Building the Kantorovich potential of five electrons on 10 sites of a face-centred cubic lattice

A finite lattice model has five electrons, at most one per site. With coordinates in units of 1/√2, the sites are A (1,0,0), B (0,1,0), C (2,1,0), D (1,2,0), E (3,2,0), F (1,1,1), G (0,2,1), H (2,2,1), J (1,3,1), K (1,2,2). The Coulomb pair energy 60/r is rounded to w = 60, 42, 35, 30, 27 at squared distances r² = 1, 2, 3, 4, 5. The mean occupations are ρ = A 0.25, B 0.25, C 0.95, D 0.4, E 0.25, F 0.55, G 0.45, H 0.5, J 0.45, K 0.95. A plan is a mixture of configurations (lists of occupied sites) with these means, and V is the least mean repulsion of any plan. No quantum state with these occupations has less.

The pair energies are
   B  C  D  E  F  G  H  J  K
A 60 60 42 30 60 35 35 27 30
B    42 60 27 60 60 35 35 35
C       60 60 60 35 60 35 35
D          42 60 60 60 60 42
E             35 27 60 35 30
F                60 60 42 60
G                   42 60 60
H                      60 60
J                         60

Given any potential u on the sites, call a configuration's repulsion minus its sum of u its net energy. If c is the lowest of the 252 net energies, averaging gives V ≥ c + Σ u_i ρ_i. Start from the Hartree potential Σ_{j≠i} w_ij ρ_j, rounded: u = A 203, B 212, C 192, D 250, E 194, F 253, G 226, H 249, J 219, K 191. The lowest is ADEGH, with c = 433 − 203 − 250 − 194 − 226 − 249 = −689, so V ≥ −689 + 1080 = 391.

If every lowest configuration has at most k electrons in a set S, but ρ(S) > k, raising u on S by δ gains δ(ρ(S) − k), until a fuller configuration ties. Each step scans many sets for an S with a large gain. It lists the configurations that are lowest, then one that ties with them soonest and its present net energy. A site written twice counts double, and is raised by 2δ.
1. S = C has ρ = 0.95 but gets none from ADEGH. ACGHJ has 1 there, at 449 − 203 − 192 − 226 − 249 − 219 = −640, so δ = 49. Now u = (203, 212, 241, 250, 194, 253, 226, 249, 219, 191), c = −689, V ≥ 437.55.
2. S = CK has ρ = 1.9 but gets at most 1 from ACGHJ, ADEGH. BCEJK has 2 there, at 394 − 212 − 241 − 194 − 219 − 191 = −663, so δ = 26. Now u = (203, 212, 267, 250, 194, 253, 226, 249, 219, 217), c = −715, V ≥ 460.95.
3. S = DFK has ρ = 1.9 but gets at most 1 from ACGHJ, BCEJK. BCDEK has 2 there, at 433 − 212 − 267 − 250 − 194 − 217 = −707, so δ = 8. Now u = (203, 212, 267, 258, 194, 261, 226, 249, 219, 225), c = −723, V ≥ 468.15.
4. S = FGHJK has ρ = 2.9 but gets at most 2 from BCDEK, BCEJK. BCFJK has 3 there, at 464 − 212 − 267 − 261 − 219 − 225 = −720, so δ = 3. Now u = (203, 212, 267, 258, 194, 264, 229, 252, 222, 228), c = −729, V ≥ 470.85.
5. S = ADEFGHJK has ρ = 3.8 but gets 3 from BCEJK, BCFJK. ACDJK has 4 there, at 451 − 203 − 267 − 258 − 222 − 228 = −727, so δ = 2. Now u = (205, 212, 267, 260, 196, 266, 231, 254, 224, 230), c = −735, V ≥ 472.45.
6. S = DFGHJK has ρ = 3.3 but gets at most 3 from ACDJK, ACGHK, BCEJK, BCFJK, CDEFK, CEFGJ. CDFJK has 4 there, at 514 − 267 − 260 − 266 − 224 − 230 = −733, so δ = 2. Now u = (205, 212, 267, 262, 196, 268, 233, 256, 226, 232), c = −741, V ≥ 473.05.
7. S = ABDEFGHJK has ρ = 4.05 but gets 4 from ACDJK, ACGHK, BCFJK, CDEFK, CDFJK, CEFGJ. ADEFK has 5 there, at 431 − 205 − 262 − 196 − 268 − 232 = −732, so δ = 9. Now u = (214, 221, 267, 271, 205, 277, 242, 265, 235, 241), c = −777, V ≥ 473.5.
8. S = EHJK has ρ = 2.15 but gets 2 from ACDJK, ACGHK, ADEFK, BCFJK, CDEFK, CDFJK, CEFGJ. BCEJK has 3 there, at 394 − 221 − 267 − 205 − 235 − 241 = −775, so δ = 2. Now u = (214, 221, 267, 271, 207, 277, 242, 267, 237, 243), c = −781, V ≥ 473.8.
9. S = BDFGH has ρ = 2.15 but gets at most 2 from ACDJK, ACGHK, ADEFK, BCEJK, BCFJK, CDEFK, CDFJK, CEFGJ. BCDHK has 3 there, at 489 − 221 − 267 − 271 − 267 − 243 = −780, so δ = 1. Now u = (214, 222, 267, 272, 207, 278, 243, 268, 237, 243), c = −783, V ≥ 473.95.
10. S = EHJK has ρ = 2.15 but gets 2 from ACGHK, ADEFK, BCDHK, BCFHJ, BCFJK, CDEFK, CDFJK, CEFGJ. BCEJK has 3 there, at 394 − 222 − 267 − 207 − 237 − 243 = −782, so δ = 1. Now u = (214, 222, 267, 272, 208, 278, 243, 269, 238, 244), c = −785, V ≥ 474.1.
11. S = BDEFFGGHHJKK has ρ = 6.25 but gets at most 6 from ACGHK, ADEFK, BCDHK, BCEJK, BCFHJ, BCFJK, CDEFK, CDFJK, CEFGJ. BCGHK has 7 there, at 464 − 222 − 267 − 243 − 269 − 244 = −781, so δ = 4. Now u = (214, 226, 267, 276, 212, 286, 251, 277, 242, 252), c = −809, V ≥ 475.1.
12. S = EHJK has ρ = 2.15 but gets 2 from ACGHK, ADEFK, BCDHK, BCFHJ, BCFJK, BCGHK, CDEFK, CDFJK, CDGHK, CEFGJ, CFGHJ. BCHJK has 3 there, at 457 − 226 − 267 − 277 − 242 − 252 = −807, so δ = 2. Now u = (214, 226, 267, 276, 214, 286, 251, 279, 244, 254), c = −813, V ≥ 475.4.

The lowest configurations can now be mixed into ρ, and such a plan attains the bound:
probability | configuration | repulsion | sum of u
0.25 | CDFJK | 60 + 60 + 35 + 35 + 60 + 60 + 42 + 42 + 60 + 60 = 514 | 1327
0.2 | ACGHK | 60 + 35 + 35 + 30 + 35 + 60 + 35 + 42 + 60 + 60 = 452 | 1265
0.2 | BCGHK | 42 + 60 + 35 + 35 + 35 + 60 + 35 + 42 + 60 + 60 = 464 | 1277
0.15 | CEFJK | 60 + 60 + 35 + 35 + 35 + 35 + 30 + 42 + 60 + 60 = 452 | 1265
0.05 | ADEFK | 42 + 30 + 60 + 30 + 42 + 60 + 42 + 35 + 30 + 60 = 431 | 1244
0.05 | BCDHK | 42 + 60 + 35 + 35 + 60 + 60 + 35 + 60 + 42 + 60 = 489 | 1302
0.05 | CDEFK | 60 + 60 + 60 + 35 + 42 + 60 + 42 + 35 + 30 + 60 = 484 | 1297
0.05 | CFGHJ | 60 + 35 + 60 + 35 + 60 + 60 + 42 + 42 + 60 + 60 = 514 | 1327
Hence V = 0.25·514 + 0.2·452 + 0.2·464 + 0.15·452 + 0.05·431 + 0.05·489 + 0.05·484 + 0.05·514 = 475.4, which is 64.47 below the mean field, Σ_{i<j} w_ij ρ_i ρ_j ≈ 539.87. Relative to that 64.47, the gap was 131% initially, 11% after step 3, 3.6% after step 6, 2.2% after step 9 and 0.47% after step 11.

Since c doesn't depend on ρ, the same u is a tangent bound for every other density:
charge moved | tangent bound | exact | an optimal plan
0.1 from J to H | 475.4 + 0.1·35 = 478.9 | 479.7 | 0.2 ACGHK + 0.15 BCDHK + 0.15 CDFJK + 0.15 CEFJK + 0.1 BCGHK + 0.1 CFGHK + 0.05 ADEFK + 0.05 CDEFK + 0.05 CFGHJ
0.2 from B to J | 475.4 + 0.2·18 = 479 | 480.5 | 0.25 CDFJK + 0.25 CEFJK + 0.2 ACGHK + 0.1 CDGHK + 0.05 ADGHK + 0.05 BCHJK + 0.05 CFGHJ + 0.05 CGHJK
0.25 from E to D | 475.4 + 0.25·62 = 490.9 | 492.25 | 0.4 CDFJK + 0.2 ACGHK + 0.1 BCDHK + 0.1 BCGHK + 0.1 CDFGK + 0.05 ADGHK + 0.05 BCFHJ
0.3 from F to A | 475.4 − 0.3·72 = 453.8 | 455 | 0.4 ACGHK + 0.15 BCEJK + 0.15 CDFJK + 0.1 ACDJK + 0.1 BCDHK + 0.05 ADEFK + 0.05 CEFGJ